Temple and Schur bounds for Mn₅ as a 5-site fragment of the triangular lattice

Sites 1, 2, 3, 4 are Mn²⁺ (s = 5/2); site 5 is Mn³⁺ (s = 2). H = Σ J Sᵢ·Sⱼ over 5 bonds (model values, cm⁻¹):
J = 10 on 2–5, 4–5
J = 1 on 1–3, 1–4, 3–4
Bound E(S), the lowest energy of total spin S, and find the ground state's spin.

Bounds are rounded outwards (lower ones down, upper ones up), and the squared elements w and the terms of Schur's sum are rounded up. Errors and differences come from the printed numbers.

With S(…) summing spins, H is H₀ = S₁·S₃ + 10 S(2,4)·S₅ plus V = S₁·S₄ + S₃·S₄. If S(1,3), S(2,4) and S(2,4,5) have spins a, b and c, H₀ has Kambe's levels ε = 0.5 a(a+1) − 5 b(b+1) + 5 c(c+1) − 38.75. Piece by piece,
  S₄·S(1,3) ≥ −(5/2)×(5 + 1) = −15
So V ≥ −15.

By Weyl, a sector's nth level is at least its nth ε − 15; ρ is this bound for n = 2. Its first Kambe state has ⟨H⟩ = η ≥ E, where each bond of V adds J × projection factors × the dot product of the groups it joins. V's squared elements w to other states follow from 6j symbols, and only nonzero ones are listed. Temple gives E ≥ η − Σw/(ρ − η) if η < ρ. The Schur complement gives E ≥ L if L < ρ and Σ w/(ε − 15 − L) ≤ η − L.

S = 0, 21 multiplets: (a, b, c) = (3, 5, 3) at ε = −122.75, (2, 4, 2) at −105.75, (1, 3, 1) at −87.75, (4, 5, 4) at −78.75, …
  η = −122.75 + 1×(1/2)×(3/4)×(−12) + 1×(1/2)×(3/4)×(−12) = −131.75, and ρ = −120.75.
  To (3, 4, 3) at −72.75: w = (1 + 1)²×11/24 < 1.834
  Temple: E ≥ −131.75 − 1.834/11 ≥ −131.9168.
  Schur: L = −131.7917 works, as 1.834/44.0417 ≤ 0.04165 ≤ 0.0417.

S = 1, 60 multiplets: (a, b, c) = (2, 5, 3) at ε = −125.75, (3, 5, 3) at −122.75, (4, 5, 3) at −118.75, (1, 4, 2) at −107.75, …
  η = −125.75 + 1×(1/2)×(3/4)×(−8) + 1×(1/2)×(3/4)×(−8) = −131.75, and ρ = −137.75.
  To (2, 4, 2) at −105.75: w = (1 + 1)²×55/216 < 1.019
  To (2, 4, 3) at −75.75: w = (1 + 1)²×11/54 < 0.8149
  Temple fails, as η ≥ ρ.
  Schur: L = −137.7501 works, as 1.019/17.0001 + 0.8149/47.0001 ≤ 0.05995 + 0.01734 = 0.07729 ≤ 6.0001. Only L < ρ stops L from rising, although V doesn't couple the first state to the second.

S = 2, 90 multiplets: (a, b, c) = (1, 5, 3) at ε = −127.75, (2, 5, 3) at −125.75, (3, 5, 3) at −122.75, (4, 5, 3) at −118.75, …
  η = −127.75 + 1×(1/2)×(3/4)×(−4) + 1×(1/2)×(3/4)×(−4) = −130.75, and ρ = −140.75.
  To (1, 4, 2) at −107.75: w = (1 + 1)²×55/216 < 1.019
  To (1, 4, 3) at −77.75: w = (1 + 1)²×11/216 < 0.2038
  Temple fails, as η ≥ ρ.
  Schur: L = −140.7501 works, as 1.019/18.0001 + 0.2038/48.0001 ≤ 0.05662 + 0.00425 = 0.06087 ≤ 10.0001. Only L < ρ stops L from rising, although V doesn't couple the first state to the second.

S = 3, 105 multiplets: (a, b, c) = (0, 5, 3) at ε = −128.75, (1, 5, 3) at −127.75, (2, 5, 3) at −125.75, (3, 5, 3) at −122.75, …
  η = −128.75 + 0 + 0 = −128.75, and ρ = −142.75.
  Every w vanishes, so η is a level, but only E ≥ ρ follows.

Diagonalization certifies −131.784940 ≤ E(0) ≤ −131.784939. Errors from that upper end, relative to η − E ≈ −131.75 + 131.784939 = 0.034939, with Schur and Ritz keeping the lowest Kambe states exactly:
  Weyl: ≥ −137.75 (17073%)
  Temple: ≥ −131.9168 (377%)
  1 to 3 states: ≥ −131.7917 (19%), ≤ −131.75 (100%)
  5 states: ≥ −131.784945 (0.017%), ≤ −131.784897 (0.12%)

For other spins Weyl gives E(4) ≥ −142.75 from (1, 5, 3), E(5) ≥ −140.75 from (2, 5, 3), E(6) ≥ −137.75 from (3, 5, 3), E(7) ≥ −133.75 from (4, 5, 3), E(8) ≥ −128.75 from (5, 5, 3), and no less for the rest. Schur improves that to E(4) ≥ −140.7501, E(5) ≥ −137.7501, E(6) ≥ −133.7501 and E(7) ≥ −128.7501. That leaves S = 0, 1, 2, 3, 4, 5 and 6 open. With every sector diagonalized, E(1) ≤ −131.81134 and any other spin has E ≥ −131.78494, so 1 is lowest, by at least 0.0264 cm⁻¹.